Beyond T2 with three-electron density matrices: methyl hydroperoxide (CH₃OOH) with C–O1 at 2.8 Å, (6e, 6o)

The model geometry is Cs, with these bond lengths in Å: C–O1 1.40; O1–O2 1.43; C–H1, C–H2 1.09; C–H3 1.09; O2–H4 0.97. Angles: O2–O1–C 109°, H3–C–O1 104°, H1–C–O1 111°, H4–O2–O1 102°. Dihedrals: H1–C–O1–O2 61°, O2–O1–C–H3 180°, H4–O2–O1–C 180°. From there C–O1 is set to 2.8 Å, the pieces moving rigidly. H is the Coulomb Hamiltonian of 6 electrons in the 6 natural orbitals of a ¹A′ CASSCF/cc-pVDZ solution, with 10 inner orbitals (7 a′, 3 a″) kept full. This finite model is defined by its integrals in double precision, and its lower bounds say nothing about the continuum.

Orbitals (Cs labels; main atomic weights):
1 (a′): σ(C–H3); H3 1s 43%, C 2p 43%
2 (a′): σ(O1–O2); O1 2p 50%, O2 2p 49%
3 (a′): σ(C–O1); O1 2p 54%, C 2p 40%
4 (a′): σ*(C–O1); C 2p 48%, O1 2p 43%
5 (a′): σ*(O1–O2); O1 2p 44%, O2 2p 44%
6 (a′): σ*(C–H3); H3 1s 54%, C 2p 30%

The determinant Φ with occupations |222000⟩ lies at −189.5506 hartree. E is H's lowest singlet eigenvalue, in millihartree (mEh) from there, and −E will be called the correlation energy. How much of the gap that the two-electron conditions leave do the four three-electron conditions close, and which of them matter?

Energy bounds are rounded outwards (lower ones down, upper ones up). The gaps and percentages that follow come from the printed numbers.

⟨H⟩ is linear in the one- and two-electron density matrices (the moments), so its minimum under conditions that every state obeys is a lower bound, here certified in interval arithmetic. The minimizing moments are called the optimum. With annihilators a, occupations n = a†a and their total N, ⟨B†B⟩ ≥ 0 for any linear combination B of monomials aa (D), a†a† (Q) or a†a (G). For aaa (T1) or a†aa (T2), the three-electron terms cancel in ⟨B†B + BB†⟩ ≥ 0. The moments are spin-invariant, and obey the sum rules ⟨X(N − 6)⟩ = ⟨XS_z⟩ = 0 for X = 1 or a†a.

Full CI (175 ¹A′ functions) gives a state Ψ with the leading weights |222000⟩ 0.654, |220200⟩ 0.297, |202020⟩ 0.023, |200220⟩ 0.011, |022002⟩ 0.0055, |211110⟩ 0.0046. Ψ proves E ≤ −228.9176 and is numerically exact, so a lower bound's gap to that is its own slack. With two-electron moments alone:
conditions | E ≥ | gap | gap over −E | seconds
DQG | −234.30 | 5.3824 | 2.4% | 0.4
DQG+T1 | −229.395 | 0.4774 | 0.21% | 0.7
DQG+T1+T2 | −229.0105 | 0.0929 | 0.041% | 3.3

T1 and T2 each ask only that a sum of two squares be positive. With three-electron moments as further unknowns, each square can be held positive alone: ⟨B†B⟩ ≥ 0 for B of type aaa (D3) and a†a†a† (Q3), which add up to T1, and a†aa (E3) and a†a†a (F3), which add up to T2. The sum rules, now also with X = a†a†aa, tie the 20 electron triples to the 15 pairs. The unknowns grow from 372 to 3,067, and the new conditions are matrices of these sizes, by spatial symmetry.
operators | a′
D3, Q3, spin 1/2 | 70
D3, Q3, spin 3/2 | 20
E3, F3, spin 1/2 | 216
E3, F3, spin 3/2 | 90

Each line below adds some of them to DQG+T1+T2. An eigenvalue is the least value of a condition's mean square over B with coefficients of norm 1, and the last column has those below −10⁻⁵ of the conditions left out, at the optimum found. That optimum is uncertified. Its three-electron moments do not enter ⟨H⟩ and need not be unique, so one violated inequality can sometimes be mended at no cost, even where the whole condition cannot.
added | E ≥ | gap over −E | share of the DQG+T1+T2 gap closed | seconds | eigenvalues
D3 and Q3 | −229.0061 | 0.039% | 4.7% | 45 | E3 −0.0028, F3 −0.0026
E3 | −228.9220 | 0.0019% | 95% | 52 | Q3 −0.00031, F3 −0.00033
F3 | −228.9215 | 0.0017% | 96% | 56 | D3 −0.00018, E3 −0.00019
E3 and F3 | −228.9192 | 0.00070% | 98% | 62 | –
all four | −228.9189 | 0.00057% | 99% | 65 | –

With D3 and Q3, the optimum violates E3, for example on orbitals 1 [σ(C–H3)], 2 [σ(O1–O2)], 3 [σ(C–O1)], 4 [σ*(C–O1)], 5 [σ*(O1–O2)] and 6 [σ*(C–H3)]. Take B₁ = a†₄↑a₃↑a₂↑, B₂ = a†₃↓a₄↓a₂↑ and B₃ = a†₁↑a₆↑a₅↑.
rounded mean of | Ψ | optimum
B₁†B₁ = n₂↑n₃↑(1−n₄↑) = n₂↑n₃↑ − n₂↑n₃↑n₄↑ | 0.6600 | 0.6600
B₂†B₂ = n₂↑(1−n₃↓)n₄↓ | 0.3003 | 0.3003
B₃†B₃ = (1−n₁↑)n₅↑n₆↑ | 0.0003 | 0.0003
B₁†B₂ = n₂↑a†₃↑a†₃↓a₄↓a₄↑ | −0.4447 | −0.4445
B₁†B₃ = a†₂↑a†₃↑a₄↑a†₁↑a₆↑a₅↑ = −a†₁↑a†₂↑a†₃↑a₆↑a₅↑a₄↑ | −0.0003 | 0.0000
B₂†B₃ = a†₂↑a†₄↓a₃↓a†₁↑a₆↑a₅↑ = −a†₁↑a†₂↑a†₄↓a₆↑a₅↑a₃↓ | 0.0002 | 0.0014
For B = 2B₁ + 3B₂ − 4B₃, the last column gives ⟨B†B⟩ = 4×0.6600 + 9×0.3003 + 16×0.0003 − 12×0.4445 − 16×0.0000 − 24×0.0014 = −0.0201, against 0.0111 in Ψ. T2 lets this pass, because the optimum's ⟨BB†⟩ is about 15, which makes up for it. Imposing this 3×3 block alone gains next to nothing.

With E3, the optimum violates F3, for example on orbitals 1 [σ(C–H3)], 2 [σ(O1–O2)], 3 [σ(C–O1)], 4 [σ*(C–O1)], 5 [σ*(O1–O2)] and 6 [σ*(C–H3)]. Take B₁ = a†₅↑a†₅↓a₃↓, B₂ = a†₆↑a†₆↓a₄↓, B₃ = a†₂↑a†₂↓a₃↓ and B₄ = a†₁↑a†₁↓a₄↓.
rounded mean of | Ψ | optimum
B₁†B₁ = n₃↓(1−n₅↑)(1−n₅↓) = n₃↓ − n₃↓n₅↑ − n₃↓n₅↓ + n₃↓n₅↑n₅↓ | 0.66047 | 0.66049
B₂†B₂ = n₄↓(1−n₆↑)(1−n₆↓) | 0.31092 | 0.31090
B₃†B₃ = (1−n₂↑)(1−n₂↓)n₃↓ | 0.02277 | 0.02277
B₄†B₄ = (1−n₁↑)(1−n₁↓)n₄↓ | 0.00293 | 0.00293
B₁†B₂ = a†₃↓a₅↓a₅↑a†₆↑a†₆↓a₄↓ = a†₃↓a†₆↑a†₆↓a₅↓a₅↑a₄↓ | −0.00001 | −0.00001
B₁†B₃ = n₃↓a†₂↑a†₂↓a₅↓a₅↑ | −0.12254 | −0.12254
B₁†B₄ = a†₃↓a₅↓a₅↑a†₁↑a†₁↓a₄↓ = a†₁↑a†₁↓a†₃↓a₅↓a₅↑a₄↓ | 0.00005 | 0.00010
B₂†B₃ = a†₄↓a₆↓a₆↑a†₂↑a†₂↓a₃↓ = a†₂↑a†₂↓a†₄↓a₆↓a₆↑a₃↓ | 0.00001 | 0.00003
B₂†B₄ = n₄↓a†₁↑a†₁↓a₆↓a₆↑ | −0.02895 | −0.02894
B₃†B₄ = a†₃↓a₂↓a₂↑a†₁↑a†₁↓a₄↓ = a†₁↑a†₁↓a†₃↓a₄↓a₂↓a₂↑ | −0.00001 | −0.00026
For B = 3B₁ + B₂ + 16B₃ + 11B₄, the last column gives ⟨B†B⟩ = 9×0.66049 + 0.31090 + 256×0.02277 + 121×0.00293 − 6×0.00001 − 96×0.12254 + 66×0.00010 + 32×0.00003 − 22×0.02894 − 352×0.00026 = −0.04558, against 0.03810 in Ψ. T2 lets this pass, because the optimum's ⟨BB†⟩ is about 152, which makes up for it. Imposing this 4×4 block alone gains next to nothing.

With F3, the optimum violates E3, for example on orbitals 2 [σ(O1–O2)], 3 [σ(C–O1)], 4 [σ*(C–O1)] and 6 [σ*(C–H3)]. Take B₁ = a†₂↓a₃↓a₃↑, B₂ = a†₂↓a₄↓a₄↑ and B₃ = a†₂↓a₆↓a₆↑.
rounded mean of | Ψ | optimum
B₁†B₁ = (1−n₂↓)n₃↑n₃↓ = n₃↑n₃↓ − n₂↓n₃↑n₃↓ | 0.022735 | 0.022737
B₂†B₂ = (1−n₂↓)n₄↑n₄↓ | 0.011384 | 0.011381
B₃†B₃ = (1−n₂↓)n₆↑n₆↓ | 0.000313 | 0.000317
B₁†B₂ = (1−n₂↓)a†₃↑a†₃↓a₄↓a₄↑ | −0.016036 | −0.016034
B₁†B₃ = (1−n₂↓)a†₃↑a†₃↓a₆↓a₆↑ | −0.000023 | 0.000094
B₂†B₃ = (1−n₂↓)a†₄↑a†₄↓a₆↓a₆↑ | 0.000023 | −0.000253
For B = 5B₁ + 7B₂ + 4B₃, the last column gives ⟨B†B⟩ = 25×0.022737 + 49×0.011381 + 16×0.000317 − 70×0.016034 + 40×0.000094 − 56×0.000253 = −0.001622, against 0.009047 in Ψ. T2 lets this pass, because the optimum's ⟨BB†⟩ is about 24, which makes up for it. Imposing this 3×3 block alone gains next to nothing.

The optima can be compared with Ψ. In this selection, n with no arrow counts both spins.
rounded mean of | Ψ | all four | DQG+T1+T2 | DQG
n₁ | 1.981 | 1.981 | 1.981 | 1.978
n₂ | 1.927 | 1.927 | 1.927 | 1.921
n₃ | 1.371 | 1.371 | 1.372 | 1.395
n₄ | 0.629 | 0.629 | 0.628 | 0.606
n₅ | 0.073 | 0.073 | 0.073 | 0.079
n₆ | 0.019 | 0.019 | 0.019 | 0.021
a†₄↑a†₄↓a₃↓a₃↑ | −0.461 | −0.461 | −0.460 | −0.457
a†₅↑a†₅↓a₂↓a₂↑ | −0.181 | −0.181 | −0.181 | −0.187
a†₆↑a†₆↓a₁↓a₁↑ | −0.091 | −0.091 | −0.091 | −0.095

So −228.9189 ≤ E ≤ −228.9176. The three-electron conditions divide the gap by about 0.0929/0.0013 = 71, for 20 times the run time.